Ground-state conditions on ⟨ZZ⟩ for the mixed-field Ising antiferromagnet on the square-hexagon-dodecagon lattice with the short diagonals of its hexagons, J = (1, 1, 1, 1), g = 1.2, h = 6

Spins 1/2 with Pauli matrices X, Y, Z sit on the infinite square-hexagon-dodecagon lattice with the short diagonals of its hexagons. Its 2D cell has twelve sites (A1 to A12), and A12(0,1) is A12 shifted by (0,1) cells. Each cell's 30 bonds form four symmetry classes:
class 1, J₁ = 1: A1–A7, A2–A5, A3–A4, A6–A11, A8–A12, A9–A10 (making dimers)
class 2, J₂ = 1: A1–A12(0,1), A2–A6, A3–A9(1,0), A4–A10(1,0), A5–A11, A7–A8(0,1) (making dimers)
class 3, J₃ = 1: A1–A2, A3–A7, A4–A5, A6–A9, A8–A11, A10–A12 (making dimers)
class 4, J₄ = 1: A1–A3, A1–A5, A2–A4, A2–A7, A3–A5, A4–A7, A6–A8, A6–A10, A8–A10, A9–A11, A9–A12, A11–A12 (short diagonals, making triangles)
H = Σ J ZᵢZⱼ − h Σ Xᵢ − g Σ Zᵢ counts each bond once, with g = 1.2 and h = 6. Bound z₁, the mean of ⟨ZZ⟩ over the class-1 bonds, from both sides, for every periodic state that has the least energy per site, e.

Bounds and ranges are rounded outwards (lower ends down, upper ends up). Widths and percentages come from the printed numbers.

Let z₁, z₂, z₃, z₄ be the means of ⟨ZZ⟩ over each class, x that of ⟨X⟩ over the sites and m that of ⟨Z⟩ over the sites. Then e = 0.5 z₁ + 0.5 z₂ + 0.5 z₃ + z₄ − 6x − 1.2 m. A ground state is stationary, ⟨[H, O]⟩ = 0 for any local O. It is also stable, ⟨P†[H, P]⟩ ≥ 0, as no local operator P can lower its energy (Bratteli–Kishimoto–Robinson). Both conditions are linear in the state, so they survive averaging over symmetries.

Call A1 site 0 and its neighbours A7, A12(0,1), A2, A3, A5 sites 1 to 5. Then
  [H, Z₀]/2i = 6Y₀
  [H, Y₀]/2i = 1.2 X₀ − 6Z₀ − X₀Z₁ − X₀Z₂ − X₀Z₃ − X₀Z₄ − X₀Z₅
For P = aZ₀ + ibY₀, stability reads a²(6x) + 2ab(6) + b²(1.2 m + 6x − z₁ − z₂ − z₃ − 2z₄) ≥ 0 for all real a and b. In particular a = ±b gives 12x + 1.2 m − z₁ − z₂ − z₃ − 2z₄ + 12 ≥ 0 and 12x + 1.2 m − z₁ − z₂ − z₃ − 2z₄ − 12 ≥ 0.
Stationarity of Y₀Z₁, with equivalent strings merged, is
  −x + 1.2 ⟨X₀Z₁⟩ + 6⟨Y₀Y₁⟩ − 6z₁ − ⟨X₀Z₁Z₂⟩ − ⟨X₀Z₁Z₃⟩ − ⟨X₀Z₁Z₄⟩ − ⟨X₀Z₁Z₅⟩ = 0.

Any state bounds e from above. These repeat a unit along the given cell vectors, perhaps with commuting or disjoint gates on top, so that interval arithmetic can evaluate them on the infinite lattice.
optimized unit | repeated by | e ≤
twelve unentangled spins | (1,0) (0,1) | −6.0653
twelve spins with 30 commuting gates exp(−iθSᶻSᶻ), one a bond, in local axes | (1,0) (0,1) | −6.1538
one 12-site cluster | (1,0) (0,1) | −6.1431
one 12-site cluster joined by two 4-site gates | (1,0) (0,1) | −6.1566

The matrix ⟨P†Q⟩ over any list of operators is positive semidefinite in every state. A ground state averaged over symmetries keeps its energy, so entries can be equated under translations and 12 point operations, and many vanish or coincide by spin symmetries and time reversal. Optimizing over the remaining entries, or moments, is a semidefinite program, whose dual certificate is verified in interval arithmetic. The list is centred on A1, with 1 included, and reach is the sum of an operator's sites' distances from the centre, in bonds. This positivity uses X, Y, Z to reach 2 (42); H's own bond strings to reach 3 (21); other Pauli strings on bonds to reach 2 (72). Stability uses X, Y, Z to reach 1 (18); bond strings to reach 1 (45). The equations come from those short products O of two listed operators whose commutator needs no new moment. Each row minimizes and maximizes z₁, and also e where no trial energy is assumed.
row | constraints | moments | equations | z₁ | width, of the possible 2 | e | seconds for z₁
1 | positivity, and e at most the unentangled state's | 1204 | 0 | −0.236 to 0.122 | 18% | ≥ −6.1574 | 2
2 | positivity, and e at most the best trial state's | 1204 | 0 | −0.074 to −0.042 | 1.6% | ≥ −6.1574 | 2
3 | positivity and stationarity, with no trial state | 1204 | 58 | −0.987 to 0.873 | 93% | −6.1573 to 6.4814 | 1
4 | row 3, and stability for P on one site | 1204 | 58 | −0.080 to −0.035 | 2.3% | −6.1573 to −6.0668 | 2
5 | row 3, and stability for sums of one-site operators | 1204 | 58 | −0.060 to −0.055 | 0.25% | −6.1573 to −6.1515 | 2
6 | row 5, with bond strings in those sums | 1474 | 124 | −0.059 to −0.056 | 0.15% | −6.1573 to −6.1559 | 4
7 | row 6 without stationarity | 1474 | 0 | −0.062 to −0.054 | 0.40% | −6.1574 to −6.1557 | 4
8 | row 6, and e at most the best trial state's | 1474 | 124 | −0.059 to −0.056 | 0.15% | ≥ −6.1573 | 3
9 | row 8 with longer lists | 3559 | 478 | −0.058 to −0.057 | 0.050% | ≥ −6.1572 | 39

Row 9 takes X, Y, Z to reach 2 (42) for stability. The trial energy alone (row 2) leaves a window of 0.032, stability and stationarity alone (row 6) leave 0.003, and together (row 8) they leave 0.003. With no wavefunction at all, the conditions prove e ≤ −6.1559, which beats the unentangled state but not the best one.

The rows' certificates aren't printed. Row 9 gives the best lower bound on e, and a trial state the best upper one. So −6.1572 ≤ e ≤ −6.1566. Diagonalizing 12 sites with periods (1,0) (0,1) gives an uncertified −6.1572.
The result is −0.058 ≤ z₁ ≤ −0.057, from row 9. The unentangled state has 0.012, which is ruled out, and the best trial state has −0.058. Row 8 also bounds other symmetry-averaged means:
mean | proved range
z₂ | −0.075 to −0.070
z₃ | −0.058 to −0.055
z₄ | −0.058 to −0.055
ZZ on A1–A8(0,1) (2 steps apart) | 0.024 to 0.030
ZZ on A1–A4 (2 steps apart) | 0.040 to 0.046
ZZ on A1–A6(0,1) (3 steps apart) | −0.010 to 0.019

At other fields, row 6 needs no trial state to give:
h | z₁ | e | width of e's range, relative to its lower end
2 | −0.281 to −0.080 | −2.3699 to −2.2984 | 3.0%
4 | −0.088 to −0.078 | −4.2128 to −4.2067 | 0.14%
8 | −0.046 to −0.045 | −8.1261 to −8.1255 | 0.0074%
10 | −0.038 to −0.037 | −10.1057 to −10.1053 | 0.0040%
14 | −0.029 to −0.028 | −14.0800 to −14.0798 | 0.0014%